Raising a lower bound with T1 and T2 operators, a few at a time: two C–H σ bonds and one lone pair of [H₂B···H···CH₃]⁻ with H1 1.86 Å from B and 1.12 Å from C

The reacting complex [H₂B···H···CH₃]⁻, with H1 1.86 Å from B and 1.12 Å from C, in a straight line. Bond lengths in Å: C–H8 1.08. We keep 6 electrons in 5 localized RHF/6-31G orbitals, and freeze the other 12. Filled in the mean field: 1 = sp(B), 2 = σ(C–H8), 3 = σ(H1–C). Empty: 4 = σ*(H1–C), 5 = σ*(C–H8).

Let a_p and b_p remove an up and a down electron from orbital p, and E_pq = a_p†a_q + b_p†b_q. Then H = Σ h_pq E_pq + ½ Σ (pq|rs) (E_pq E_rs − δ_qr E_ps) is defined by these rounded integrals, with h_pq = h_qp and (pq|rs) = (qp|rs) = (rs|pq). Any others are set to zero. That can drop small repulsion integrals, apart from their mean field, which we add to h. With that and the rounding, this H is only a model of the active space. Energies are in millihartree.
h11 = −1481, h22 = −2322, h33 = −2430, h44 = −1474, h55 = −1487, h12 = 21, h13 = −98, h14 = −200, h15 = 15, h23 = −157, h24 = 70, h25 = −208, h34 = 28, h35 = −52, h45 = 22
(11|11) = 490, (11|22) = 197, (11|33) = 297, (11|44) = 361, (11|55) = 200, (22|22) = 670, (22|33) = 419, (22|44) = 371, (22|55) = 625, (33|33) = 674, (33|44) = 609, (33|55) = 439, (44|44) = 637, (44|55) = 389, (55|55) = 629
(13|13) = 11, (14|14) = 47, (15|15) = 2, (23|23) = 22, (24|24) = 14, (25|25) = 155, (34|34) = 143, (35|35) = 25, (45|45) = 16
(11|12) = −4, (11|13) = 19, (11|14) = −42, (11|15) = 11, (11|23) = 8, (11|24) = −7, (11|25) = 20, (11|34) = 65, (11|45) = −8, (22|12) = −4, (22|13) = −17, (22|14) = 50, (22|15) = −11, (22|23) = 16, (22|24) = −15, (22|25) = −14, (22|34) = −83, (22|35) = 28, (22|45) = −4, (33|12) = −8, (33|14) = 90, (33|15) = −4, (33|23) = 29, (33|24) = −21, (33|25) = 100, (33|34) = −2, (33|35) = 5, (33|45) = −3, (44|12) = −7, (44|13) = 21, (44|14) = 79, (44|23) = 20, (44|24) = −16, (44|25) = 85, (44|34) = 70, (44|45) = −3, (55|12) = −3, (55|13) = −19, (55|14) = 53, (55|15) = −10, (55|23) = 10, (55|24) = −10, (55|25) = −7, (55|34) = −92, (55|35) = 19, (55|45) = 3
(12|23) = −4, (12|24) = 3, (12|25) = −4, (12|35) = −3, (12|45) = 3, (13|14) = 6, (13|25) = −8, (13|34) = 35, (14|15) = −4, (14|23) = 3, (14|24) = −3, (14|25) = 16, (14|34) = 7, (15|23) = −3, (15|24) = 3, (15|34) = 3, (15|35) = −4, (15|45) = 3, (23|24) = −16, (23|25) = 10, (23|34) = −2, (23|35) = 19, (23|45) = −14, (24|25) = −2, (24|35) = −14, (24|45) = 13, (25|34) = −35, (25|35) = −8, (25|45) = 2, (34|45) = −5, (35|45) = −17

E₀ is the lowest energy of this finite-basis H for N↑ = 3 up and N↓ = 3 down electrons. Write u_p = a_p†a_p and d_p = b_p†b_p for the occupations. ⟨H⟩ is linear in the moments, the expectation values of normal-ordered products, which make up the reduced density matrices (RDMs). As H is real, we can take the state to be real, so that a product and its adjoint have the same moment. We also average every state over exchanging up and down, so that ⟨d1⟩ = ⟨u1⟩ and so on. Minimizing ⟨H⟩ over all values of the moments that meet a chosen set of necessary conditions is a semidefinite program, and gives a lower bound (the variational 2-RDM method, or bootstrap).

The N-representability conditions that we impose are:
- Sum rules: ⟨(N↑ − 3)X⟩ = ⟨(N↓ − 3)X⟩ = 0, where X is 1, a_p†a_q or b_p†b_q.
- The square O†O has ⟨O†O⟩ ≥ 0 for every real combination O of the operators in a chosen basis, so that their moment matrix ⟨A†B⟩ is positive semidefinite. It has a block for each way of changing N↑ and N↓, up to exchanging them: a†a (with b†b and 1), a†b, aa, ba, a†a†, a†b†, a and a†. Complete blocks give the P (pair), Q (hole pair) and G (particle–hole) conditions.

For a cubic operator O, the three-body terms cancel in the anticommutator {O†, O} = O†O + OO†, which we take as its square. So ⟨{O†, O}⟩ ≥ 0 is one more condition on the same moments (Erdahl). Cubic operators in the basis get blocks of their own, with entries ⟨{A†, B}⟩. The blocks are a†aa (with b†ba) and b†aa, which if complete give the T2 condition, and aaa and baa, which give T1. As in the T2′ condition, block a†aa can also take linear operators L′ and L″, through ⟨(O + L′)†(O + L′) + (O + L″)(O + L″)†⟩ ≥ 0. We still write this as ⟨{O†, O}⟩, counting L′ and L″ among O's terms and marking them, as in a1′ and a1″.

This H is small enough to diagonalize, so we do that first. To make a trial state, we take the main kets of the exact lowest state, and optimize and round their amplitudes. This trial state, which we don't normalize, gives an upper bound. In its kets, pq creates the singlet pair a_p†b_q† + a_q†b_p†, and pp creates a_p†b_p†.
ψ = 1000|11 22 33⟩ − 90|11 33 55⟩ − 75|11 22 44⟩ − 25|22 33 44⟩ − 12|11 22 55⟩ − 11|11 23 45⟩ − 10|11 23 55⟩ + 7|11 25 34⟩ + 7|11 44 55⟩ − 7|14 25 33⟩ + 5|11 22 34⟩ − 5|11 33 44⟩ − 3|11 23 44⟩ + 3|12 33 45⟩ − 3|13 22 55⟩ + 3|22 33 45⟩ + 2|11 25 33⟩ − 2|12 33 44⟩ − 2|15 22 34⟩ + 2|25 33 44⟩ + 2|33 44 55⟩ − |11 22 45⟩ − |11 25 44⟩ − |11 34 55⟩ − |22 33 55⟩
Its energy is U ≈ −7074.793, and its correlation energy, counted from its first ket, is 29. The orbitals hold 2.00, 1.98, 1.99, 0.01 and 0.02 electrons. By the gap we mean U minus the lower bound, and by a gain or loss a rise or fall of the lower bound. We also use E₀ to judge our progress and decide when to stop.

We start with every linear and quadratic operator in the basis. The bound is then −7075.873.

At each step we look for single operators or small groups that would rule out the current minimizer, and shortlist them, mainly by cheap estimates that use ψ. We try each candidate by solving again, and keep the one that raises the bound most per operator. Those that we show or work through are picked afterwards: the winner, and a sample that favours large gains and violations. Choices are made before rounding, and ties or very near ties are broken arbitrarily. Gains, losses and computed bounds follow from the rounded gaps, so a very small gain or loss shows as zero. Moments, matrix entries, weights and other diagnostics are each rounded from unrounded values, so they can disagree in the last digits, or show as zero when small. Numbers are computed in floating point unless they are called proved. Proved bounds are rounded outwards, and the windows between them come from the printed numbers, as do percentages. By the minimizer we mean the optimal moments, taken near their analytic centre if they aren't unique.

In tables, O combines the new operators, and perhaps some already in the basis, so that its square has a negative average at the minimizer.

Steps 1 to 9, showing only what we keep:
step | gap | add | O | ⟨{O†, O}⟩ | in ψ | gain
1 | 1.080 | b2†a5a2, b2†a4a3, b3†a4a2, b3†a5a3 | b3†a5a3 − 0.9 b2†a5a2 − 0.7 b2†a4a3 − 0.5 b3†a4a2 | −0.0016 | 0.00070 | 0.220
2 | 0.860 | b5†a3a2 | b3†a5a3 − 0.2 b3†a4a2 − 0.01 b5†a3a2 | −0.00012 | 0.000069 | 0.095
3 | 0.765 | b5†a3a1 | b3†a5a3 − 0.8 b2†a4a3 − 0.3 b3†a4a2 − 0.02 b5†a3a1 | −0.00013 | 0.00026 | 0.064
4 | 0.701 | b1†a4a2 | b2†a5a2 + 0.9 b3†a5a3 + 0.6 b2†a4a3 − 0.1 b1†a4a2 | −0.00012 | 0.000078 | 0.046
5 | 0.655 | b3†a3a2, b5†a4a3 | b3†a3a2 − 0.6 b5†a4a3 | −0.00036 | 0.00031 | 0.106
6 | 0.549 | b3†a5a4 | b3†a5a3 + 0.3 b5†a4a3 − 0.24 b3†a4a2 + 0.01 b3†a5a4 − 0.01 b5†a3a2 | −0.000079 | 0.00012 | 0.039
7 | 0.510 | b2†a5a3 | (no short one found with round coefficients and a sizeable violation) | – | – | 0.030
8 | 0.480 | b5†a5a4 | b5†a5a4 − 0.1 b2†a5a3 | −0.00015 | 0.00012 | 0.025
9 | 0.455 | b3†a5a2 | b5†a5a4 + 0.8 b3†a5a2 | −0.00017 | 0.00011 | 0.024

The dual solution is a certificate: it writes ⟨H⟩ as the bound plus nonnegative terms, such as weighted squares. A term's slack is its value in ψ, so the slacks add up to the gap and show where the bound, or ψ, falls short. In a tight certificate, an operator's square can therefore have a large weight only if the operator nearly annihilates ψ. A certificate's split into squares isn't unique, so squares that we quote in different places can come from different splits.

Step 10. The gap is 0.431. We try 32 candidates, and show 6.
Slack in each block or other part of the certificate, leaving out any that rounds to zero: a†a 0.147, a†b 0.044, ba 0.020, a†a† 0.053, a†b† 0.067, b†aa 0.100.
Terms with most slack, taking at most one from each block: the square of a3†a4 + b3†b4 + 0.85 a2†a5 + 1.25 + … with weight 110 has 0.08; the square of b3†a3a2 + 0.49 b2†a5a2 + 0.44 b2†a4a3 − 0.42 b5†a4a3 + … with weight 316 has 0.05; the square of a1†a5† − 0.75 a1†a4† + 0.51 a3†a4† + 0.31 a2†a3† + … with weight 65 has 0.035.
Gains from some candidates: b2†a5a4 → 0.006; b3†a4a3 → 0.016; b4†a4a2, b4†a5a3 and b5†a5a2 → 0.032; b4†a4a3, b5†a4a2 and b5†a5a3 → 0.026; b5†a5a2 → 0.014; b3a3a1 and b4a4a1 → 0.011.
A larger group can help where its members can't. So when progress is slow, we may also add many of a block's operators at once, and repeatedly drop those that the certificate needs least. Of the groups along the way that are small enough for one step (never over 14) and keep over 15% of the gain that the pruning starts with, we take the one that gains most per operator. Blocks that are hardly violated or lack fewer than four operators are left out. A dash means that the operators added gain too little to be worth pruning, or that pruning left no such group. In block a†aa the pruning starts from only 64 of the missing operators.
block | lowest eigenvalue if complete | missing operators | gain from all | group left by pruning | its gain | per operator
a†aa | −0.0018 | 185 | 0.404 | u1a3, u2a3, a4†a5a2, d1a2, d1a3, d2a2, d2a3, b2†b5a5, d3a3, b4†b5a2, b4†b2a5, b5†b3a5, a3′, a2″ | 0.031 | 0.0022
b†aa | −0.00083 | 37 | 0.357 | b2†a5a1, b2†a4a2, b3†a4a3, b4†a5a4, b5†a2a1 | 0.137 | 0.027
baa | −0.00076 | 50 | 0.311 | b2a2a1, b1a3a1, b3a3a1, b4a3a1, b1a4a1, b4a4a1, b5a5a1, b2a3a2, b4a4a2, b5a4a2, b3a4a3, b4a4a3, b5a5a3, b2a5a4 | 0.095 | 0.0068
We keep b2†a5a1, b2†a4a2, b3†a4a3, b4†a5a4 and b5†a2a1.

Step 11. The gap is 0.294. We try 32 candidates.
As a check, we then solve for each operator not yet in block b†aa, with these gains: b1†a2a1 → 0.002; b1†a3a1 → 0.001; b1†a4a1 → 0.004; b1†a5a1 → 0.008; b1†a3a2 → 0.002; b1†a5a2 → 0.014; b1†a4a3 → 0.009; b1†a5a3 → 0.001; b1†a5a4 → 0.001; b2†a2a1 → 0.002; b2†a3a1 → 0.002; b2†a4a1 → 0.007; b2†a3a2 → 0.002; b2†a5a4 → 0.004; b3†a2a1 → 0.000; b3†a3a1 → 0.000; b3†a4a1 → 0.022; b3†a5a1 → 0.005; b4†a2a1 → 0.014; b4†a3a1 → 0.026; b4†a4a1 → 0.001; b4†a5a1 → 0.000; b4†a3a2 → 0.002; b4†a4a2 → 0.011; b4†a5a2 → 0.024; b4†a4a3 → 0.009; b4†a5a3 → 0.012; b5†a4a1 → 0.003; b5†a5a1 → 0.001; b5†a4a2 → 0.003; b5†a5a2 → 0.017; b5†a5a3 → 0.010.
The best of these is also the best of our candidates. We keep b4†a3a1, which takes two electrons from sp(B) and σ(H1–C) and puts one into σ*(H1–C).

If a square averages to −v at the minimizer, forcing it up to zero should raise the bound by about kv²/2, where k is its stiffness. A new operator often gains more than that, since it allows other squares too. One extra solve gives the stiffness of every square: 1/k = gᵀ(∇²Φ)⁻¹g, where g is the gradient of that average with respect to the independent moments, and Φ = −μ Σ log det is the interior-point solver's barrier, summed over the blocks and scalar inequalities, at the central path's point with μ = gap/200.

Step 12. The gap is 0.268. We try 31 candidates, and show 8.
Terms with most slack: the square of a2†a5 + b2†b5 + 0.6 a3†a4 + 0.64 + … with weight 149 has 0.05; the square of b2†a4a2 − 0.94 b2†a5a2 + 0.81 b3†a4a3 + 0.77 b2†a5a1 + … with weight 160 has 0.027.
For A = b4a4a1 and B = b3a3a1,
⟨{A†, A}⟩ = 1 − ⟨u1⟩ − 2⟨u4⟩ + ⟨u1u4⟩ + ⟨u1d4⟩ + ⟨u4d4⟩ = 0.005630
⟨{A†, B}⟩ = ⟨a3†b3†b4a4⟩ = −0.07505, ⟨{B†, B}⟩ = 1 − ⟨u1⟩ − 2⟨u3⟩ + ⟨u1u3⟩ + ⟨u1d3⟩ + ⟨u3d3⟩ = 0.992
So O = A + 0.076B has ⟨{O†, O}⟩ = −0.000048, against 0.000060 in ψ.
Adding b3a3a1 and b4a4a1 would give the enlarged matrix the lowest eigenvalue −0.000047, whose eigenvector's square has stiffness 2300000, which suggests a gain of 0.003. They gain 0.003, though neither helps alone.
Other candidates:
add | lowest eigenvector of the enlarged matrix | eigenvalue −v | eigenvector's square in ψ | k | kv²/2 | gain
b1†a4a1 | 0.6 b1†a4a1 + 0.4 b2†a4a3 + 0.4 b3†a5a2 + 0.3 b5†a5a4 + … | −0.000051 | 0.000016 | 540000 | 0.001 | 0.002
b1†a5a1 | 0.7 b1†a5a1 + 0.5 b2†a5a2 + 0.3 b3†a5a2 − 0.3 b3†a5a3 + … | −0.00011 | 0.000024 | 620000 | 0.004 | 0.006
b1†a4a3 | 0.6 b1†a4a3 + 0.6 b2†a5a1 − 0.3 b3†a5a2 + 0.3 b5†a5a4 + … | −0.00011 | 0.000063 | 1800000 | 0.011 | 0.019
b3†a4a1 | 0.8 b3†a4a1 − 0.3 b4†a5a4 − 0.3 b3†a4a3 − 0.2 b3†a5a3 + … | −0.00011 | 0.000028 | 1600000 | 0.010 | 0.014
b4†a2a1 | 0.8 b4†a5a4 + 0.4 b2†a5a2 + 0.3 b3†a5a2 + 0.007 b4†a2a1 + … | −0.000037 | 0.0000062 | 21000000 | 0.014 | 0.012
b4†a5a2 | 0.6 b3†a5a2 + 0.5 b4†a5a2 + 0.3 b3†a3a2 − 0.3 b2†a4a2 + … | −0.00010 | 0.000069 | 2000000 | 0.010 | 0.023
b4†a5a3, b5†a5a2 | 0.6 b4†a5a4 − 0.6 b5†a5a2 − 0.4 b2†a5a2 + 0.1 b2†a4a2 + … | −0.00015 | 0.000035 | 790000 | 0.009 | 0.030
We keep b4†a5a2, which takes two electrons from σ(C–H8) and σ*(C–H8) and puts one into σ*(H1–C). Since b4†a5a2 takes an electron from the nearly empty σ*(C–H8), and its adjoint takes an electron from the nearly empty σ*(H1–C), both nearly annihilate ψ, and its square averages to only 0.0003 there. The new certificate has b4†a5a2 in the square of b3†a5a2 − 0.56 b3†a4a3 − 0.5 b2†a4a2 + 0.47 b4†a5a2 + …, with weight 299, and its cross terms with b4†a5a2 supply −281 of the coefficient −332 of ⟨d2a3†a4⟩ in ⟨H⟩.

Step 13. The gap is 0.245. We try 31 candidates, and show 6.
Slack by part: a†a 0.079, a†b 0.024, ba 0.022, a†a† 0.010, a†b† 0.030, b†aa 0.080.
The minimizer has ⟨a3†b3†b4a4⟩ = −0.0750 (−0.0744 in ψ; coefficient 286 in ⟨H⟩, counting every term with this moment). For A = b4a4a1 and B = b3a3a1,
⟨{A†, A}⟩ = 1 − ⟨u1⟩ − 2⟨u4⟩ + ⟨u1u4⟩ + ⟨u1d4⟩ + ⟨u4d4⟩ = 0.005607
⟨{A†, B}⟩ = ⟨a3†b3†b4a4⟩ = −0.07499, ⟨{B†, B}⟩ = 1 − ⟨u1⟩ − 2⟨u3⟩ + ⟨u1u3⟩ + ⟨u1d3⟩ + ⟨u3d3⟩ = 0.992
So O = A + 0.076B has ⟨{O†, O}⟩ = −0.000062, against 0.000060 in ψ.
Adding b3a3a1 and b4a4a1 would give eigenvalue −0.000061 and stiffness 2300000, so we expect 0.004. They gain 0.006, though neither helps alone.
Other candidates:
add | eigenvector | −v | in ψ | k | kv²/2 | gain
b1†a5a1 | 0.7 b1†a5a1 + 0.5 b2†a5a2 − 0.3 b3†a5a3 + 0.2 b3†a5a2 + … | −0.00012 | 0.000026 | 550000 | 0.004 | 0.006
b2†a2a1 | 0.5 b2†a4a3 − 0.4 b3†a5a2 + 0.4 b2†a4a2 − 0.2 b2†a2a1 + … | −0.000017 | 0.000049 | 3600000 | 0.001 | 0.002
b3†a4a1 | 0.8 b3†a4a1 − 0.3 b4†a5a4 − 0.3 b3†a4a3 − 0.2 b3†a5a2 + … | −0.00012 | 0.000026 | 1700000 | 0.012 | 0.019
b4†a2a1 | 0.8 b4†a5a4 + 0.4 b2†a5a2 + 0.3 b3†a5a2 + 0.007 b4†a2a1 + … | −0.000037 | 0.0000071 | 20000000 | 0.014 | 0.014
b4†a4a2 | 0.7 b2†a5a2 − 0.4 b4†a4a2 − 0.3 b3†a3a2 + 0.3 b4†a5a2 + … | −0.000088 | 0.000061 | 1300000 | 0.005 | 0.009
We keep b3†a4a1, which takes two electrons from sp(B) and σ*(H1–C) and puts one into σ(H1–C). To see why b3†a4a1 and b4†a3a1 go together, note that b3†a4a1|11 22 44⟩ = −b4†a3a1|11 22 33⟩. These kets have amplitudes −75 and 1000 in ψ, so they cancel in b3†a4a1 − 0.075 b4†a3a1. Its square averages to 0.00015 in ψ, against 0.0057 for b3†a4a1 alone. The new certificate has b3†a4a1 in the square of b3†a4a1 − 0.23 b3†a4a3 − 0.23 b2†a5a2 − 0.17 b4†a5a4 + …, with weight 318.

Step 14. The gap is 0.226. We try 30 candidates, and show 8.
The minimizer has ⟨u4d5⟩ = 0.00088 (0.00062 in ψ). For A = b1†a5a1, B = b3†a5a2, C = b5†a5a4 and D = b1†a4a2,
⟨{A†, A}⟩ = ⟨u1⟩ + ⟨u1u5⟩ − ⟨u1d1⟩ − ⟨u1d5⟩ = 0.000167
⟨{A†, B}⟩ = −⟨a1†b2†b1a3⟩ = −0.000080, ⟨{B†, B}⟩ = ⟨u3⟩ + ⟨u2u5⟩ − ⟨u2d3⟩ − ⟨u3d5⟩ = 0.00022
⟨{A†, C}⟩ = −⟨a1†b4†b1a5⟩ = −0.000051, ⟨{B†, C}⟩ = −⟨a2†b5†b3a4⟩ = −0.000135, ⟨{C†, C}⟩ = ⟨u5⟩ + ⟨u4u5⟩ − ⟨u4d5⟩ − ⟨u5d5⟩ = 0.00022
⟨{A†, D}⟩ = ⟨a1†a5†a4a2⟩ = −0.00108, ⟨{B†, D}⟩ = −⟨a1†b5†b4a3⟩ = 0.00015, ⟨{C†, D}⟩ = ⟨a1†b5†b2a5⟩ = −0.00010, ⟨{D†, D}⟩ = ⟨u1⟩ − ⟨u1d2⟩ − ⟨u1d4⟩ + ⟨u2u4⟩ = 0.0090
So O = A + 0.5B + 0.5C + 0.1D has ⟨{O†, O}⟩ = −0.000043, against 0.000066 in ψ.
Adding b1†a5a1 would give eigenvalue −0.00010 and stiffness 1300000, so we expect 0.007. It gains 0.011.
Other candidates:
add | eigenvector | −v | in ψ | k | kv²/2 | gain
b1†a3a2 | 0.6 b3†a5a2 − 0.4 b3†a3a2 − 0.4 b3†a4a3 − 0.1 b1†a3a2 + … | −0.000011 | 0.000036 | 20000000 | 0.001 | 0.004
b1†a5a2 | 0.7 b3†a5a2 − 0.5 b1†a5a2 + 0.3 b5†a5a4 + 0.2 b3†a4a3 + … | −0.000042 | 0.000030 | 3500000 | 0.003 | 0.008
b4†a2a1 | 0.7 b4†a5a4 + 0.5 b3†a4a1 + 0.3 b3†a5a2 + 0.007 b4†a2a1 + … | −0.000045 | 0.000011 | 20000000 | 0.020 | 0.018
b1†a4a3 | 0.6 b1†a4a3 + 0.5 b2†a5a1 − 0.4 b3†a5a2 − 0.3 b3†a5a3 + … | −0.000066 | 0.000040 | 3300000 | 0.007 | 0.018
b1†a5a3 | 0.7 b3†a4a1 − 0.4 b3†a5a2 − 0.4 b3†a3a2 + 0.08 b1†a5a3 + … | −0.000031 | 0.000032 | 11000000 | 0.005 | 0.007
b4†a4a3 | 0.6 b5†a5a4 − 0.4 b4†a4a3 + 0.3 b3†a4a3 + 0.3 b3†a5a2 + … | −0.000067 | 0.000051 | 1500000 | 0.003 | 0.012
b5†a5a2 | 0.6 b4†a5a4 − 0.5 b5†a5a2 − 0.5 b2†a5a2 + 0.3 b3†a5a3 + … | −0.00010 | 0.000033 | 1300000 | 0.007 | 0.015
We keep b4†a2a1, which takes two electrons from sp(B) and σ(C–H8) and puts one into σ*(H1–C).

Step 15. The gap is 0.208. We try 30 candidates, and show 9.
The minimizer has ⟨d2a2†a5⟩ = 0.0032 (0.0021 in ψ; coefficient −56 in ⟨H⟩) and ⟨u4d5⟩ = 0.00089 (0.00062 in ψ). For A = b4†a5a4, B = b5†a5a2, C = b2†a5a2 and D = b3†a5a4,
⟨{A†, A}⟩ = ⟨u4⟩ + ⟨u4u5⟩ − ⟨u4d4⟩ − ⟨u4d5⟩ = 0.000192
⟨{A†, B}⟩ = −⟨a2†b4†b5a4⟩ = 0.000074, ⟨{B†, B}⟩ = ⟨u5⟩ + ⟨u2u5⟩ − ⟨u2d5⟩ − ⟨u5d5⟩ = 0.000320
⟨{A†, C}⟩ = −⟨a2†b4†b2a4⟩ = 0.000164, ⟨{B†, C}⟩ = ⟨a2†a5⟩ − ⟨d2a2†a5⟩ − ⟨d5a2†a5⟩ = −0.000094, ⟨{C†, C}⟩ = ⟨u2⟩ + ⟨u2u5⟩ − ⟨u2d2⟩ − ⟨u2d5⟩ = 0.00042
⟨{A†, D}⟩ = ⟨a3†a4⟩ − ⟨d4a3†a4⟩ − ⟨d5a3†a4⟩ = 0.0055, ⟨{B†, D}⟩ = −⟨a2†b3†b5a4⟩ = −0.0114, ⟨{C†, D}⟩ = −⟨a2†b3†b2a4⟩ = 0.0000, ⟨{D†, D}⟩ = ⟨u3⟩ − ⟨u3d4⟩ − ⟨u3d5⟩ + ⟨u4u5⟩ = 0.98
So O = A − 0.8B − 0.5C − 0.015D has ⟨{O†, O}⟩ = −0.000074, against 0.00022 in ψ.
Adding b5†a5a2 would give eigenvalue −0.00012 and stiffness 1300000, so we expect 0.009. It gains 0.015.
Other candidates:
add | eigenvector | −v | in ψ | k | kv²/2 | gain
b1†a5a1 | 0.8 b1†a5a1 + 0.5 b3†a5a2 − 0.3 b3†a5a3 + 0.2 b2†a5a2 + … | −0.00010 | 0.000015 | 1000000 | 0.005 | 0.005
b1†a4a3 | 0.6 b1†a4a3 + 0.5 b2†a5a1 − 0.3 b3†a5a2 − 0.3 b3†a5a3 + … | −0.000071 | 0.000039 | 2500000 | 0.006 | 0.015
b3†a5a1 | 0.5 b3†a4a1 + 0.5 b5†a5a4 − 0.4 b3†a5a2 − 0.2 b3†a5a1 + … | −0.000020 | 0.000022 | 8400000 | 0.002 | 0.003
b4†a4a1 | 0.7 b3†a4a1 + 0.4 b2†a4a2 − 0.3 b4†a5a4 − 0.2 b4†a4a1 + … | −0.000029 | 0.000033 | 4700000 | 0.002 | 0.008
b4†a4a2 | 0.7 b2†a5a2 − 0.4 b4†a4a2 − 0.3 b3†a3a2 − 0.3 b3†a5a3 + … | −0.000081 | 0.000047 | 1800000 | 0.006 | 0.011
b4†a4a3 | 0.6 b5†a5a4 − 0.4 b4†a4a3 + 0.4 b3†a4a3 + 0.3 b3†a5a2 + … | −0.000066 | 0.000047 | 1500000 | 0.003 | 0.013
b4†a5a3 | 0.5 b3†a3a2 + 0.4 b3†a5a3 − 0.4 b3†a5a2 + 0.1 b4†a5a3 + … | −0.000041 | 0.000024 | 8800000 | 0.007 | 0.013
b5†a5a3 | 0.5 b5†a5a4 + 0.4 b4†a5a2 + 0.4 b3†a4a3 + 0.3 b5†a5a3 + … | −0.000077 | 0.000034 | 1700000 | 0.005 | 0.013
We keep b5†a5a2, which takes two electrons from σ(C–H8) and σ*(C–H8) and puts one into σ*(C–H8). The new certificate has b5†a5a2 in the square of b2†a5a2 + 0.87 b2†a4a3 − 0.84 b3†a5a3 − 0.35 b4†a5a4 + 0.21 b5†a5a2 + …, with weight 337, and its cross terms with b5†a5a2 supply 48 of the coefficient 52 of ⟨a2†b4†b5a4⟩ in ⟨H⟩.

Step 16. The gap is 0.193. We try 29 candidates, and show 10.
For A = b1†a5a1, B = b1†a4a2, C = b4†a2a1 and D = b5†a3a1,
⟨{A†, A}⟩ = ⟨u1⟩ + ⟨u1u5⟩ − ⟨u1d1⟩ − ⟨u1d5⟩ = 0.000162
⟨{A†, B}⟩ = ⟨a1†a5†a4a2⟩ = −0.00110, ⟨{B†, B}⟩ = ⟨u1⟩ − ⟨u1d2⟩ − ⟨u1d4⟩ + ⟨u2u4⟩ = 0.0090
⟨{A†, C}⟩ = −⟨a1†b2†b5a4⟩ = 0.0096, ⟨{B†, C}⟩ = ⟨a1†b1†b4a4⟩ = −0.026, ⟨{C†, C}⟩ = ⟨u4⟩ + ⟨u1u2⟩ − ⟨u1d4⟩ − ⟨u2d4⟩ = 0.98
⟨{A†, D}⟩ = −⟨a1†b3†b5a5⟩ = −0.0041, ⟨{B†, D}⟩ = 0, ⟨{C†, D}⟩ = −⟨a2†b5†b4a3⟩ = 0.00, ⟨{D†, D}⟩ = ⟨u5⟩ + ⟨u1u3⟩ − ⟨u1d5⟩ − ⟨u3d5⟩ = 0.98
So O = A + 0.1B − 0.007C + 0.004D has ⟨{O†, O}⟩ = −0.000035, against 0.000011 in ψ.
Adding b1†a5a1 would give eigenvalue −0.00010 and stiffness 1400000, so we expect 0.007. It gains 0.009.
Other candidates:
add | eigenvector | −v | in ψ | k | kv²/2 | gain
b1†a3a1 | 0.6 b3†a5a3 − 0.6 b3†a3a2 − 0.4 b1†a3a1 − 0.2 b3†a4a2 + … | −0.000030 | 0.000036 | 2500000 | 0.001 | 0.003
b1†a4a1 | 0.6 b2†a4a3 + 0.5 b1†a4a1 + 0.3 b5†a5a4 + 0.3 b3†a5a2 + … | −0.000040 | 0.000010 | 920000 | 0.001 | 0.005
b1†a4a3 | 0.6 b1†a4a3 + 0.5 b2†a5a1 + 0.3 b4†a5a4 + 0.3 b5†a5a4 + … | −0.000070 | 0.000039 | 2700000 | 0.007 | 0.014
b2†a3a1 | 0.8 b3†a3a2 − 0.3 b3†a4a1 + 0.2 b4†a5a4 − 0.04 b2†a3a1 + … | −0.000012 | 0.000034 | 23000000 | 0.002 | 0.003
b2†a5a4 | 0.6 b5†a5a4 + 0.5 b2†a4a2 + 0.4 b2†a5a1 − 0.005 b2†a5a4 + … | −0.000018 | 0.000024 | 9800000 | 0.002 | 0.006
b4†a3a2 | 0.6 b3†a4a3 + 0.5 b2†a4a3 − 0.4 b2†a4a2 − 0.018 b4†a3a2 + … | −0.000046 | 0.000025 | 2200000 | 0.002 | 0.005
b4†a4a2 | 0.5 b3†a3a2 − 0.5 b4†a5a4 − 0.4 b3†a4a1 + 0.3 b4†a4a2 + … | −0.000028 | 0.000044 | 4000000 | 0.002 | 0.005
b4†a5a3 | 0.4 b3†a3a2 + 0.4 b5†a5a2 + 0.4 b3†a5a3 + 0.1 b4†a5a3 + … | −0.000062 | 0.000019 | 3600000 | 0.007 | 0.013
b5†a5a3 | 0.6 b5†a5a4 + 0.5 b4†a5a2 + 0.3 b4†a5a4 + 0.3 b5†a5a3 + … | −0.000074 | 0.000032 | 1600000 | 0.004 | 0.012
We keep b1†a4a3, which takes two electrons from σ(H1–C) and σ*(H1–C) and puts one into sp(B). Note that b1†a4a3|22 33 44⟩ = b4†a3a1|11 22 33⟩. These kets have amplitudes −25 and 1000 in ψ, so they cancel in b1†a4a3 + 0.025 b4†a3a1. Its square averages to 0.00039 in ψ, against 0.0010 for b1†a4a3 alone. The new certificate has b1†a4a3 in the square of b3†a5a2 − 0.54 b1†a4a3 − 0.5 b2†a5a1 − 0.31 b5†a5a4 + …, with weight 300.

Step 17. The gap is 0.179. We try 30 candidates, and show 9.
Slack by part: a†a 0.063, a†b 0.010, ba 0.018, a†a† 0.006, a†b† 0.023, b†aa 0.059.
Terms with most slack: the square of a2†a5 + b2†b5 − 0.35 a3†a4 − 0.38 + … with weight 309 has 0.035; the square of b2†a4a2 + 0.79 b3†a5a2 + 0.7 b3†a4a3 + 0.64 b2†a5a1 + … with weight 191 has 0.020.
For A = b1†a5a1, B = b1†a4a2, C = b4†a2a1 and D = b5†a3a1,
⟨{A†, A}⟩ = ⟨u1⟩ + ⟨u1u5⟩ − ⟨u1d1⟩ − ⟨u1d5⟩ = 0.000166
⟨{A†, B}⟩ = ⟨a1†a5†a4a2⟩ = −0.00112, ⟨{B†, B}⟩ = ⟨u1⟩ − ⟨u1d2⟩ − ⟨u1d4⟩ + ⟨u2u4⟩ = 0.0090
⟨{A†, C}⟩ = −⟨a1†b2†b5a4⟩ = 0.0097, ⟨{B†, C}⟩ = ⟨a1†b1†b4a4⟩ = −0.026, ⟨{C†, C}⟩ = ⟨u4⟩ + ⟨u1u2⟩ − ⟨u1d4⟩ − ⟨u2d4⟩ = 0.98
⟨{A†, D}⟩ = −⟨a1†b3†b5a5⟩ = −0.0042, ⟨{B†, D}⟩ = 0, ⟨{C†, D}⟩ = −⟨a2†b5†b4a3⟩ = 0.00, ⟨{D†, D}⟩ = ⟨u5⟩ + ⟨u1u3⟩ − ⟨u1d5⟩ − ⟨u3d5⟩ = 0.98
So O = A + 0.1B − 0.007C + 0.004D has ⟨{O†, O}⟩ = −0.000037, against 0.000011 in ψ.
Adding b1†a5a1 would give eigenvalue −0.000085 and stiffness 1700000, so we expect 0.006. It gains 0.010.
Other candidates:
add | eigenvector | −v | in ψ | k | kv²/2 | gain
b1†a3a1 | 0.4 b3†a3a2 − 0.4 b1†a4a3 − 0.4 b2†a5a1 + 0.3 b1†a3a1 + … | −0.000018 | 0.000035 | 3900000 | 0.001 | 0.003
b1†a3a2 | 0.8 b3†a5a2 + 0.3 b2†a4a3 + 0.3 b3†a5a3 − 0.1 b1†a3a2 + … | −0.0000060 | 0.000024 | 48000000 | 0.001 | 0.003
b1†a5a2 | 0.6 b1†a5a2 − 0.5 b1†a4a3 − 0.3 b3†a3a2 − 0.3 b2†a5a1 + … | −0.000078 | 0.000016 | 1700000 | 0.005 | 0.014
b1†a5a3, b3†a5a1 | 0.7 b3†a5a1 − 0.3 b3†a5a2 + 0.3 b1†a5a3 + 0.3 b3†a5a3 + … | −0.00011 | 0.000057 | 1200000 | 0.007 | 0.017
b2†a3a1 | 0.8 b3†a3a2 − 0.4 b3†a4a1 + 0.3 b2†a4a3 − 0.05 b2†a3a1 + … | −0.000013 | 0.000028 | 21000000 | 0.002 | 0.003
b2†a4a1 | 0.7 b4†a5a4 + 0.5 b2†a4a1 − 0.3 b3†a4a1 + 0.2 b3†a4a3 + … | −0.000028 | 0.000023 | 3100000 | 0.001 | 0.004
b4†a4a2 | 0.5 b3†a3a2 + 0.5 b3†a5a2 − 0.3 b3†a4a1 + 0.3 b4†a4a2 + … | −0.000023 | 0.000035 | 3400000 | 0.001 | 0.003
b5†a4a2 | 0.5 b3†a5a2 + 0.5 b4†a5a2 + 0.4 b2†a4a2 + 0.07 b5†a4a2 + … | −0.000036 | 0.000036 | 5200000 | 0.003 | 0.009
We keep b1†a5a2, which takes two electrons from σ(C–H8) and σ*(C–H8) and puts one into sp(B). Since b1†a5a2 puts an electron into the nearly full sp(B), and its adjoint puts an electron into the nearly full σ(C–H8), both nearly annihilate ψ, and its square averages to only 0.0002 there. The new certificate has b1†a5a2 in the square of b1†a4a3 − 0.94 b1†a5a2 + 0.43 b5†a5a4 + 0.14 b3†a5a2 + …, with weight 245, and its cross terms with b1†a5a2 supply −64 of the coefficient −392 of ⟨a1†a3⟩ in ⟨H⟩.

Step 18. The gap is 0.165. We try 30 candidates, and show 9.
add | eigenvector | −v | in ψ | k | kv²/2 | gain
b1†a5a1 | 0.9 b1†a5a1 − 0.2 b5†a5a2 + 0.2 b2†a5a2 + 0.1 b1†a4a3 + … | −0.000063 | 0.0000092 | 1600000 | 0.003 | 0.006
b1†a3a2 | 0.7 b3†a5a2 + 0.4 b2†a4a3 + 0.3 b5†a5a4 − 0.09 b1†a3a2 + … | −0.0000056 | 0.000021 | 29000000 | <0.001 | 0.002
b1†a5a3 | 0.5 b3†a4a1 + 0.4 b1†a5a2 − 0.4 b3†a5a2 + 0.09 b1†a5a3 + … | −0.000036 | 0.000014 | 9700000 | 0.006 | 0.013
b1†a5a3, b3†a5a1 | 0.7 b3†a5a1 − 0.3 b3†a5a2 + 0.3 b5†a5a2 + 0.3 b1†a5a3 + … | −0.00010 | 0.000060 | 1200000 | 0.006 | 0.022
b2†a3a2 | 0.5 b2†a3a2 + 0.4 b1†a4a3 − 0.4 b3†a4a3 + 0.2 b3†a5a3 + … | −0.000064 | 0.000047 | 1300000 | 0.003 | 0.006
b2†a5a4 | 0.5 b2†a4a2 + 0.4 b5†a5a4 + 0.4 b3†a5a2 − 0.004 b2†a5a4 + … | −0.000012 | 0.000018 | 23000000 | 0.002 | 0.004
b4†a4a2 | 0.5 b3†a3a2 + 0.5 b3†a5a2 − 0.4 b3†a4a1 + 0.2 b4†a4a2 + … | −0.000022 | 0.000029 | 4100000 | 0.001 | 0.003
b4†a5a3 | 0.5 b3†a3a2 − 0.4 b4†a5a4 + 0.4 b5†a5a2 + 0.1 b4†a5a3 + … | −0.000042 | 0.000012 | 5700000 | 0.005 | 0.012
b5†a5a3 | 0.5 b5†a5a4 + 0.4 b4†a5a4 + 0.4 b4†a5a2 + 0.3 b5†a5a3 + … | −0.000058 | 0.000026 | 1800000 | 0.003 | 0.007
We keep b1†a5a3, which takes two electrons from σ(H1–C) and σ*(C–H8) and puts one into sp(B).

Step 19. The gap is 0.152. We try 30 candidates.
As a check, we then solve for each operator not yet in block b†aa, with these gains: b1†a2a1 → 0.003; b1†a3a1 → 0.004; b1†a4a1 → 0.001; b1†a5a1 → 0.006; b1†a3a2 → 0.001; b1†a5a4 → 0.000; b2†a2a1 → 0.005; b2†a3a1 → 0.003; b2†a4a1 → 0.004; b2†a3a2 → 0.006; b2†a5a4 → 0.005; b3†a2a1 → 0.001; b3†a3a1 → 0.003; b3†a5a1 → 0.009; b4†a4a1 → 0.006; b4†a5a1 → 0.001; b4†a3a2 → 0.006; b4†a4a2 → 0.004; b4†a4a3 → 0.010; b4†a5a3 → 0.011; b5†a4a1 → 0.002; b5†a5a1 → 0.002; b5†a4a2 → 0.011; b5†a5a3 → 0.007.
The best of these is also the best of our candidates. We keep b5†a4a2, which takes two electrons from σ(C–H8) and σ*(H1–C) and puts one into σ*(C–H8).

Step 20. The gap is 0.141. We try 29 candidates, and show 8.
add | eigenvector | −v | in ψ | k | kv²/2 | gain
b2†a2a1 | 0.6 b3†a4a1 − 0.4 b3†a3a2 − 0.3 b1†a4a3 + 0.1 b2†a2a1 + … | −0.000011 | 0.000018 | 24000000 | 0.001 | 0.005
b2†a5a4 | 0.5 b3†a3a2 + 0.5 b4†a5a2 + 0.3 b4†a5a4 + 0.008 b2†a5a4 + … | −0.000016 | 0.000017 | 17000000 | 0.002 | 0.004
b3†a2a1 | 0.8 b3†a5a2 + 0.4 b2†a5a2 + 0.2 b4†a5a2 − 0.03 b3†a2a1 + … | −0.0000053 | 0.000016 | 33000000 | <0.001 | 0.002
b3†a3a1 | 0.5 b3†a4a1 + 0.5 b1†a4a3 − 0.4 b3†a5a2 + 0.1 b3†a3a1 + … | −0.000013 | 0.000015 | 14000000 | 0.001 | 0.004
b3†a5a1 | 0.8 b3†a5a1 − 0.3 b3†a5a2 + 0.3 b1†a5a3 + 0.3 b5†a5a2 + … | −0.000058 | 0.000048 | 1700000 | 0.003 | 0.007
b4†a5a1, b4†a4a2, b4†a5a3 | 0.6 b4†a4a2 + 0.5 b3†a5a2 − 0.4 b5†a5a2 + 0.3 b4†a5a2 + … | −0.00013 | 0.000044 | 740000 | 0.006 | 0.018
b4†a5a3 | 0.4 b4†a5a2 − 0.4 b3†a3a2 + 0.4 b3†a5a2 − 0.1 b4†a5a3 + … | −0.000047 | 0.000014 | 5100000 | 0.006 | 0.011
b5†a5a3 | 0.6 b4†a5a4 + 0.5 b5†a5a4 + 0.4 b5†a5a3 + 0.2 b3†a3a2 + … | −0.000055 | 0.000029 | 770000 | 0.001 | 0.004
We keep b4†a5a3, which takes two electrons from σ(H1–C) and σ*(C–H8) and puts one into σ*(H1–C).

Steps 21 to 24, showing only what we keep:
step | gap | add | O | ⟨{O†, O}⟩ | in ψ | gain
21 | 0.130 | b4†a3a2 | (no short one found with round coefficients and a sizeable violation) | – | – | 0.008
22 | 0.122 | b4†a4a1 | (no short one found with round coefficients and a sizeable violation) | – | – | 0.005
23 | 0.117 | b2†a3a1 | (no short one found with round coefficients and a sizeable violation) | – | – | 0.004
24 | 0.113 | b3†a5a1 | (no short one found with round coefficients and a sizeable violation) | – | – | 0.004

With 32 operators added, the bound is −7074.902 and the gap is 0.109. We stop here to keep the program small.

To judge what completing one block would gain, we can add up kv²/2 over the negative eigenvectors that it would have at the last minimizer:
block | lowest eigenvalue | Σ kv²/2 | gain
a†aa | −0.00022 | 0.12 | 0.082
b†aa | −0.000089 | 0.016 | 0.035
aaa | 0 | 0 | 0.000
baa | −0.000081 | 0.019 | 0.031
Completing every cubic block would leave a gap of 0.027.

To see which of the first 18 choices still matter, we take each out of the final basis in turn:
operators | gain when added | loss if removed now
b2†a5a2, b2†a4a3, b3†a4a2, b3†a5a3 | 0.220 | 0.191
b5†a3a2 | 0.095 | 0.022
b5†a3a1 | 0.064 | 0.007
b1†a4a2 | 0.046 | 0.022
b3†a3a2, b5†a4a3 | 0.106 | 0.019
b3†a5a4 | 0.039 | 0.013
b2†a5a3 | 0.030 | 0.021
b5†a5a4 | 0.025 | 0.007
b3†a5a2 | 0.024 | 0.042
b2†a5a1, b2†a4a2, b3†a4a3, b4†a5a4, b5†a2a1 | 0.137 | 0.135
b4†a3a1 | 0.026 | 0.012
b4†a5a2 | 0.023 | 0.024
b3†a4a1 | 0.019 | 0.011
b4†a2a1 | 0.018 | 0.007
b5†a5a2 | 0.015 | 0.015
b1†a4a3 | 0.014 | 0.008
b1†a5a2 | 0.014 | 0.017
b1†a5a3 | 0.013 | 0.005

A cheaper search takes the candidate with the highest score per operator at each step, without trying the others. Let −v be the lowest eigenvalue that the candidate's block would have at the minimizer, and s the average in ψ of that eigenvector's square. From the same start, each score picks up to 13 operators, and stops sooner if it finds no candidate that fits. These are its picks, and the gap after each:
By the violation v: b2†a5a3 and b3†a4a3 → 0.982; b3†a5a2 → 0.859; b3†a4a2 and b3†a5a3 → 0.748; b3†a3a2 → 0.733; b5†a5a4 → 0.714; b1†a5a2 → 0.681; b2†a4a2 → 0.654; b4†a5a4 → 0.635; b2†a5a2 → 0.615; b5†a3a2 → 0.553; b2†a5a1 → 0.517.
By the relative violation v/(v + s): b4†a5a3 and b5†a5a2 → 1.048; b3†a3a2 → 1.042; b4†a4a2 → 1.005; b1†a2a1 → 0.985; b2†a3a2 → 0.979; b4†a5a2 → 0.953; b4†a5a1 → 0.915; b1†a5a4 → 0.887; b4†a3a2 → 0.859; b2†a3a1 → 0.853; b2†a2a1 → 0.824; b3†a5a2 → 0.812.
By their product v²/(v + s): b2†a5a3 and b3†a4a3 → 0.982; b3†a5a2 → 0.859; b3†a4a2 and b3†a5a3 → 0.748; b5†a5a4 → 0.732; b3†a3a2 → 0.714; b2†a5a1 and b2†a4a2 → 0.656; b4†a5a4 → 0.627; b4†a3a2 → 0.535; b2†a4a3 → 0.501; b2†a5a2 → 0.481.
By the estimate kv²/2, capped at gap × v/(v + s): b2†a5a2, b2†a4a3, b3†a4a2 and b3†a5a3 → 0.860; b5†a3a2 → 0.765; b5†a3a1 → 0.701; b3†a3a2 and b5†a4a3 → 0.612; b1†a4a2 → 0.549; b3†a5a4 → 0.510; b5†a5a4 → 0.487; b3†a5a2 → 0.463; b2†a5a3 → 0.431.
The search above left 0.431 after 13 operators.

The sum-of-squares certificate for the conditions that we chose, rounded to rational numbers and verified in exact arithmetic, proves E₀ ≥ −7074.903. These are some of its main squares:
weight | operator | slack
412 | b2†b5 + 0.73 a2†a5 − 0.32 b3†b4 − 0.34 + … | 0.029
659 | b3†a5a2 − 0.39 b1†a4a3 + 0.32 b4†a5a2 + 0.25 b3†a4a3 + … | 0.006
534 | b2†a4a2 + 0.34 b2†a5a1 − 0.21 b3†a5a1 − 0.2 b2†a5a3 + … | 0.005
512 | b3†a4a1 + 0.35 b1†a5a2 − 0.26 b1†a4a3 − 0.18 b5†a5a4 + … | 0.005
380 | b3†a5a3 − 0.4 b2†a4a3 − 0.29 b3†a4a2 − 0.25 b2†a5a2 + … | 0.002
359 | b1†a5a2 − 0.84 b1†a4a3 − 0.55 b3†a4a3 − 0.22 b2†a5a1 + … | 0.002

With the trial state, we have proved −7074.903 ≤ E₀ ≤ −7074.793, a window of 0.110, or 0.38% of ψ's correlation energy. Our earlier diagonalization gave E₀ ≈ −7074.820, so the lower bound is off by 0.083 and the upper by 0.027.